Ground-state bootstrap of a soft mode with three components

On the whole of ℝ³, with ħ = 1, H = ½(p_x² + p_y² + p_z²) + V and
  V = (x² + y² + z²) − 0.5(x² + y² + z²)² + (x²y² + x²z² + y²z²) + 0.25(x² + y² + z²)³ − 0.25xy.
Bound the ground energy E₀ on both sides.

Bounds, including derived ones, are rounded outwards (lower ones down, upper ones up). Widths and growth factors come from the printed numbers, and keep two significant digits.

Expanded, V = 0.25x⁶ + 0.75x⁴y² + 0.75x⁴z² + 0.75x²y⁴ + 1.5x²y²z² + 0.75x²z⁴ + 0.25y⁶ + 0.75y⁴z² + 0.75y²z⁴ + 0.25z⁶ − 0.5x⁴ − 0.5y⁴ − 0.5z⁴ + x² − 0.25xy + y² + z². The ground state is invariant under z → −z, (x, y) → (−x, −y) and (x, y) → (y, x). The partial derivatives of V are
  V_x = 1.5x⁵ + 3x³y² + 3x³z² + 1.5xy⁴ + 3xy²z² + 1.5xz⁴ − 2x³ + 2x − 0.25y
  V_y = 1.5x⁴y + 3x²y³ + 3x²yz² + 1.5y⁵ + 3y³z² + 1.5yz⁴ − 2y³ − 0.25x + 2y
  V_z = 1.5x⁴z + 3x²y²z + 3x²z³ + 1.5y⁴z + 3y²z³ + 1.5z⁵ − 2z³ + 2z
Stationarity, ⟨[H, O]⟩ = 0, gives
  O = xp_x: ⟨p_x²⟩ = 1.5⟨x⁶⟩ + 3⟨x⁴y²⟩ + 3⟨x⁴z²⟩ + 1.5⟨x²y⁴⟩ + 3⟨x²y²z²⟩ + 1.5⟨x²z⁴⟩ − 2⟨x⁴⟩ + 2⟨x²⟩ − 0.25⟨xy⟩
  O = zp_z: ⟨p_z²⟩ = 1.5⟨x⁴z²⟩ + 3⟨x²y²z²⟩ + 3⟨x²z⁴⟩ + 1.5⟨y⁴z²⟩ + 3⟨y²z⁴⟩ + 1.5⟨z⁶⟩ − 2⟨z⁴⟩ + 2⟨z²⟩
So E₀ = ⟨ε⟩, with ε = x⁶ + 3x⁴y² + 3x⁴z² + 3x²y⁴ + 6x²y²z² + 3x²z⁴ + y⁶ + 3y⁴z² + 3y²z⁴ + z⁶ − 1.5x⁴ − 1.5y⁴ − 1.5z⁴ + 2x² − 0.5xy + 2y² + 2z².

Every state has ⟨O†O⟩ ≥ 0, and the ground state also has ⟨O†[H, O]⟩ ≥ 0, as O cannot lower its energy. For O = ∂_x + W, with a polynomial W, these are ⟨P⟩ ≥ 0 and ⟨N⟩ ≥ 0, where
  P = xV_x + W² − W_x, N = ½V_xx − 2WV_x + 0.5|∇W|², and likewise in the other variables.

From below:
  O = ∂_x + 1.5x − 0.09y + 0.1x³ + 0.01x²y + 0.39xy² + 0.39xz² + 0.03y³ + 0.03yz²: P₁ = 1.51x⁶ + 0.002x⁵y + 3.0781x⁴y² + 3.078x⁴z² + 0.0138x³y³ + 0.0138x³yz² + 1.6527x²y⁴ + 3.3048x²y²z² + 1.6521x²z⁴ + 0.0234xy⁵ + 0.0468xy³z² + 0.0234xyz⁴ + 0.0009y⁶ + 0.0018y⁴z² + 0.0009y²z⁴ − 1.7x⁴ + 0.012x³y + 1.1682x²y² + 1.17x²z² + 0.0198xy³ + 0.0198xyz² − 0.0054y⁴ − 0.0054y²z² + 3.95x² − 0.54xy − 0.3819y² − 0.39z² − 1.5
  O = ∂_y − 0.09x + 1.5y + 0.03x³ + 0.39x²y + 0.01xy² + 0.03xz² + 0.1y³ + 0.39yz²: P₂ = 0.0009x⁶ + 0.0234x⁵y + 1.6527x⁴y² + 0.0018x⁴z² + 0.0138x³y³ + 0.0468x³yz² + 3.0781x²y⁴ + 3.3048x²y²z² + 0.0009x²z⁴ + 0.002xy⁵ + 0.0138xy³z² + 0.0234xyz⁴ + 1.51y⁶ + 3.078y⁴z² + 1.6521y²z⁴ − 0.0054x⁴ + 0.0198x³y + 1.1682x²y² − 0.0054x²z² + 0.012xy³ + 0.0198xyz² − 1.7y⁴ + 1.17y²z² − 0.3819x² − 0.54xy + 3.95y² − 0.39z² − 1.5
  O = ∂_z + 1.5z + 0.39x²z − 0.01xyz + 0.39y²z + 0.1z³: P₃ = 1.6521x⁴z² − 0.0078x³yz² + 3.3043x²y²z² + 3.078x²z⁴ − 0.0078xy³z² − 0.002xyz⁴ + 1.6521y⁴z² + 3.078y²z⁴ + 1.51z⁶ + 1.17x²z² − 0.03xyz² + 1.17y²z² − 1.7z⁴ − 0.39x² + 0.01xy − 0.39y² + 3.95z² − 1.5
  ε − 0.5P₁ − 0.5P₂ − 0.5P₃ = 0.24455x⁶ − 0.0127x⁵y + 0.6346x⁴y² + 0.63405x⁴z² − 0.0138x³y³ − 0.0264x³yz² + 0.6346x²y⁴ + 1.04305x²y²z² + 0.6345x²z⁴ − 0.0127xy⁵ − 0.0264xy³z² − 0.0224xyz⁴ + 0.24455y⁶ + 0.63405y⁴z² + 0.6345y²z⁴ + 0.245z⁶ − 0.6473x⁴ − 0.0159x³y − 1.1682x²y² − 1.1673x²z² − 0.0159xy³ − 0.0048xyz² − 0.6473y⁴ − 1.1673y²z² − 0.65z⁴ + 0.41095x² + 0.035xy + 0.41095y² + 0.415z² + 2.25
This is 2.194 plus a sum of squares, whose exact Gram blocks have sizes 4, 8 and 4.
Hence E₀ ≥ 2.194.

From above:
  O = ∂_x + 2.8x − 0.08y + 0.15yz²: N₄ = −0.45x⁵yz² − 0.9x³y³z² − 0.9x³yz⁴ − 0.45xy⁵z² − 0.9xy³z⁴ − 0.45xyz⁶ − 8.4x⁶ + 0.24x⁵y − 16.8x⁴y² − 16.8x⁴z² + 0.48x³y³ + 1.08x³yz² − 8.4x²y⁴ − 16.8x²y²z² − 8.4x²z⁴ + 0.24xy⁵ + 0.48xy³z² + 0.24xyz⁴ + 14.95x⁴ − 0.32x³y + 4.5x²y² + 4.5x²z² − 0.6xyz² + 0.75y⁴ + 1.62y²z² + 0.76125z⁴ − 14.2x² + 1.72xy − 0.04y² − 0.012z² + 4.9232
  O = ∂_y − 0.08x + 2.8y + 0.15xz²: N₅ = −0.45x⁵yz² − 0.9x³y³z² − 0.9x³yz⁴ − 0.45xy⁵z² − 0.9xy³z⁴ − 0.45xyz⁶ + 0.24x⁵y − 8.4x⁴y² + 0.48x³y³ + 0.48x³yz² − 16.8x²y⁴ − 16.8x²y²z² + 0.24xy⁵ + 1.08xy³z² + 0.24xyz⁴ − 8.4y⁶ − 16.8y⁴z² − 8.4y²z⁴ + 0.75x⁴ + 4.5x²y² + 1.62x²z² − 0.32xy³ − 0.6xyz² + 14.95y⁴ + 4.5y²z² + 0.76125z⁴ − 0.04x² + 1.72xy − 14.2y² − 0.012z² + 4.9232
  O = ∂_z + 2.8z − 0.3xyz: N₆ = 0.9x⁵yz² + 1.8x³y³z² + 1.8x³yz⁴ + 0.9xy⁵z² + 1.8xy³z⁴ + 0.9xyz⁶ − 8.4x⁴z² − 16.8x²y²z² − 16.8x²z⁴ − 1.2xyz⁴ − 8.4y⁴z² − 16.8y²z⁴ − 8.4z⁶ + 0.75x⁴ + 1.545x²y² + 4.545x²z² + 1.2xyz² + 0.75y⁴ + 4.545y²z² + 14.95z⁴ − 0.84xy − 14.2z² + 4.92
  −ε − 0.2N₄ − 0.2N₅ − 0.2N₆ = 0.68x⁶ − 0.096x⁵y + 2.04x⁴y² + 2.04x⁴z² − 0.192x³y³ − 0.312x³yz² + 2.04x²y⁴ + 4.08x²y²z² + 2.04x²z⁴ − 0.096xy⁵ − 0.312xy³z² + 0.144xyz⁴ + 0.68y⁶ + 2.04y⁴z² + 2.04y²z⁴ + 0.68z⁶ − 1.79x⁴ + 0.064x³y − 2.109x²y² − 2.133x²z² + 0.064xy³ − 1.79y⁴ − 2.133y²z² − 1.7945z⁴ + 0.848x² − 0.02xy + 0.848y² + 0.8448z² − 2.95328
This is −3.47 plus a sum of squares, whose exact Gram blocks have sizes 4, 8 and 4.
Hence E₀ ≤ 3.47.

Give weight 1 to x, y and z and weight 3 to each momentum. Both conditions, for all O up to a total weight, and stationarity, for products of two such O, form a semidefinite program in the moments. Its least and greatest ⟨H⟩ bound E₀, and its duals are checked exactly. The width between the bounds is relative to the zero-point energy, E₀ − min V ≈ 2.33.

constraints | free moments | lower | upper | width | seconds
⟨V⟩ with position moments only | 19 | −0.0001 | none | — | 0.05
weight 3, without ⟨O†[H, O]⟩ ≥ 0 | 19 | 2.22 | none | — | 0.07
weight 3 (23 operators) | 25 | 2.22 | 2.98 | 0.33 | 0.1
weight 4 (47 operators) | 56 | 2.305 | 2.382 | 0.033 | 0.3
weight 5 (86 operators) | 100 | 2.3328 | 2.3373 | 0.0019 | 1
weight 6 (150 operators) | 160 | 2.333902 | 2.33411 | 8.9×10⁻⁵ | 6
weight 7 (249 operators) | 254 | 2.33395021 | 2.33395065 | 1.9×10⁻⁷ | 37

Trial states give E₀ ≤ 2.361 (Hartree product) and E₀ ≤ 2.33395035 (24 oscillator states a variable). The bootstrap's upper bound passes the first at weight 5.

With constraints left out at weight 5, each bound's distance from the opposite end of the best interval, [2.33395021, 2.33395035], grows by the factor in brackets:

restriction | lower | upper
momenta appear in no product | 2.3243 (×8.4) | 2.81 (×140)
no O above weight 3 mixes three variables | 2.3326 (×1.2) | 2.3407 (×2.0)
⟨O†O⟩ only without momenta | 1.74 (×520) | 2.61 (×82)
no O of weight 5 acts on x or y | 2.311 (×20) | 2.371 (×11)
no O of weight 5 acts on z | 2.320 (×12) | 2.357 (×6.9)

The same constraints bound other means. The further columns are uncertified.

mean of | certified at weight 5 | a loose optimum at weight 3, without ⟨O†[H, O]⟩ ≥ 0 | Hartree product state
x² | [0.2684, 0.2699] | 0.28 | 0.26
z² | [0.2679, 0.2696] | 0.28 | 0.26
xy | [0.0073, 0.0087] | 0.0081 | 0 within 10⁻⁴
y²z² | [0.06501, 0.06562] | 0.073 | 0.068
x⁴ | [0.2045, 0.2069] | 0.25 | 0.19
p_x² | [0.9488, 0.9516] | 0.90 | 0.97

O = x + y − 0.05x³ − 0.09x²y − 0.09xy² − 0.09xz² − 0.05y³ − 0.09yz² has zero mean, ⟨O[H, O]⟩ ≤ 0.8374 and ⟨O²⟩ ≥ 0.4659, so E₁ − E₀ ≤ 1.798 (diagonalization gives 1.793). The variance of x is at least 0.268, so the dipole sum rule makes its polarizability at least 4 × 0.268² ≥ 0.287. The harmonic approximation min V + ½Σω, with min V ≈ 0 and ω ≈ 1.32, 1.41, 1.5, gives 2.115, which is provably too low.